A ground-state bootstrap for a spin-½ chain with YXY and Z terms

Each site n ∈ ℤ has a spin ½, with Pauli matrices Xₙ, Yₙ, Zₙ, and

H = Σₙ [−YₙXₙ₊₁Yₙ₊₂ + 2 Zₙ].

Without a trial state, bound ⟨YₙXₙ₊₁Yₙ₊₂⟩ and the energy per site, e, in every translation-invariant ground state.

Bounds are rounded outwards (lower ones down, upper ones up). Widths and percentages come from the printed bounds.

A ground state is stationary and no local operator A can lower its energy, so ⟨[H, A]⟩ = 0 and ⟨A†[H, A]⟩ ≥ 0. Here

[H, Xₙ] = 2i(2Yₙ + Yₙ₋₂Xₙ₋₁Zₙ + ZₙXₙ₊₁Yₙ₊₂),
[H, Yₙ] = 2i(−2Xₙ − Yₙ₋₁ZₙYₙ₊₁),
[H, Zₙ] = 2i(−Yₙ₋₂Xₙ₋₁Xₙ + Yₙ₋₁YₙYₙ₊₁ − XₙXₙ₊₁Yₙ₊₂).

A semidefinite program over locally translation-invariant density matrices on four spins gives only ⟨YₙXₙ₊₁Yₙ₊₂⟩ ≥ −1. Each line adds one equation, or the real part of one inequality, rescaled and with its strings translated to the origin. It was picked for its gain and brevity, from up to 12 violated ones tried at that step. Its value at the previous optimum and the program's new bound follow. Any last steps that gained almost nothing are left out.
- A = Z₁X₂ − iZ₁Y₂: ⟨4Z₁ − 5Y₁X₂Y₃ − 2Y₁X₂Y₃Z₄⟩ ≤ −4 (was 5.00), and now ⟨YₙXₙ₊₁Yₙ₊₂⟩ ≥ −0.001.
- A = Y₁Y₂Y₃: ⟨Z₁ + 2X₁Y₂Y₃ + 2Y₁X₂Y₃ + 2Y₁Y₂X₃ + Y₁Z₂Y₄ + Y₁Z₃Y₄⟩ = 0 (was −1.00), and now ⟨YₙXₙ₊₁Yₙ₊₂⟩ ≥ 0.062.
- A = Y₂ − 2iZ₁X₂ − Z₁Y₂: ⟨4Z₁ − 4Z₁Z₂ + 4X₁Y₂Y₃ − 15Y₁X₂Y₃ − 4Y₁X₂Y₃Z₄⟩ ≤ −8 (was −7.85), and now ⟨YₙXₙ₊₁Yₙ₊₂⟩ ≥ 0.071.

Starting afresh from ⟨YₙXₙ₊₁Yₙ₊₂⟩ ≤ 1:
- A = X₁ − iY₁: ⟨4Z₁ − 3Y₁X₂Y₃⟩ ≤ −4 (was −3.00), and now ⟨YₙXₙ₊₁Yₙ₊₂⟩ ≤ 0.868.
- A = Y₁Y₂Y₃: ⟨Z₁ + 2X₁Y₂Y₃ + 2Y₁X₂Y₃ + 2Y₁Y₂X₃ + Y₁Z₂Y₄ + Y₁Z₃Y₄⟩ = 0 (was 1.69), and now ⟨YₙXₙ₊₁Yₙ₊₂⟩ ≤ 0.662.

Starting afresh from e ≤ 2.104:
- A = 2X₁X₂ − iX₁Y₂ − iY₁X₂: ⟨16Z₁ + 8Z₁Z₂ − 9Y₁X₂Y₃ − 2Y₁X₂Y₃Z₄ − 2Z₁Y₂X₃Y₄⟩ ≤ −8 (was 25.36), and now e ≤ 0.085.
- A = 2X₂ − 2iY₂ + iZ₁Y₂: ⟨5Z₁ − 4Z₁Z₂ − 7Y₁X₂Y₃ + 2Y₁Y₂X₃⟩ ≤ −8 (was 4.72), and now e ≤ −1.230.
- A = Y₁Y₂Y₃: ⟨Z₁ + 2X₁Y₂Y₃ + 2Y₁X₂Y₃ + 2Y₁Y₂X₃ + Y₁Z₂Y₄ + Y₁Z₃Y₄⟩ = 0 (was 2.56), and now e ≤ −1.486.

The state may be averaged over complex conjugation and over the Pauli strings that commute with H, which settles many equations. With the remaining ones that fit the window (for single strings A within it), and the inequalities of all A on k adjacent spins, the bounds are as follows. Widths are those of e, relative to the estimate |e| ≈ 2.08584 from the trial state below.

spins | k | equations | ⟨YₙXₙ₊₁Yₙ₊₂⟩ | e | width / |e| | time
3 | 1 | 0 | −0.001 to 0.949 | −2.237 to −1.581 | 31% | 0.08 s
4 | 2 | 1 | 0.085 to 0.498 | −2.104 to −1.874 | 11% | 0.08 s
5 | 3 | 5 | 0.147 to 0.291 | −2.093 to −2.030 | 3.0% | 0.3 s
6 | 4 | 32 | 0.167 to 0.207 | −2.0930 to −2.081 | 0.58% | 4 s

A matrix-product state of bond dimension 16 has ⟨YₙXₙ₊₁Yₙ₊₂⟩ = 0.1772 and proves e ≤ −2.08584. On six spins:

conditions | ⟨YₙXₙ₊₁Yₙ₊₂⟩
equations only | −0.632 to 0.632
equations, k = 1 | 0.125 to 0.424
equations, k = 2 | 0.143 to 0.295
equations, k = 3 | 0.159 to 0.222
equations, k = 4 | 0.167 to 0.207
e ≤ −2.08584 only | 0.144 to 0.274
equations, k = 4, e ≤ −2.08584 | 0.175 to 0.207

The interval from commutators, of width 0.040, is 3.3 times narrower than the one from the trial energy, of width 0.130. On six spins positivity alone gives e ≥ −2.0930, and commutators add nothing to these digits. Without a trial state, the best bounds are 0.167 ≤ ⟨YₙXₙ₊₁Yₙ₊₂⟩ ≤ 0.207 and −2.0930 ≤ e ≤ −2.081. They come from the first table's row for six spins. The programs' certificates are not printed.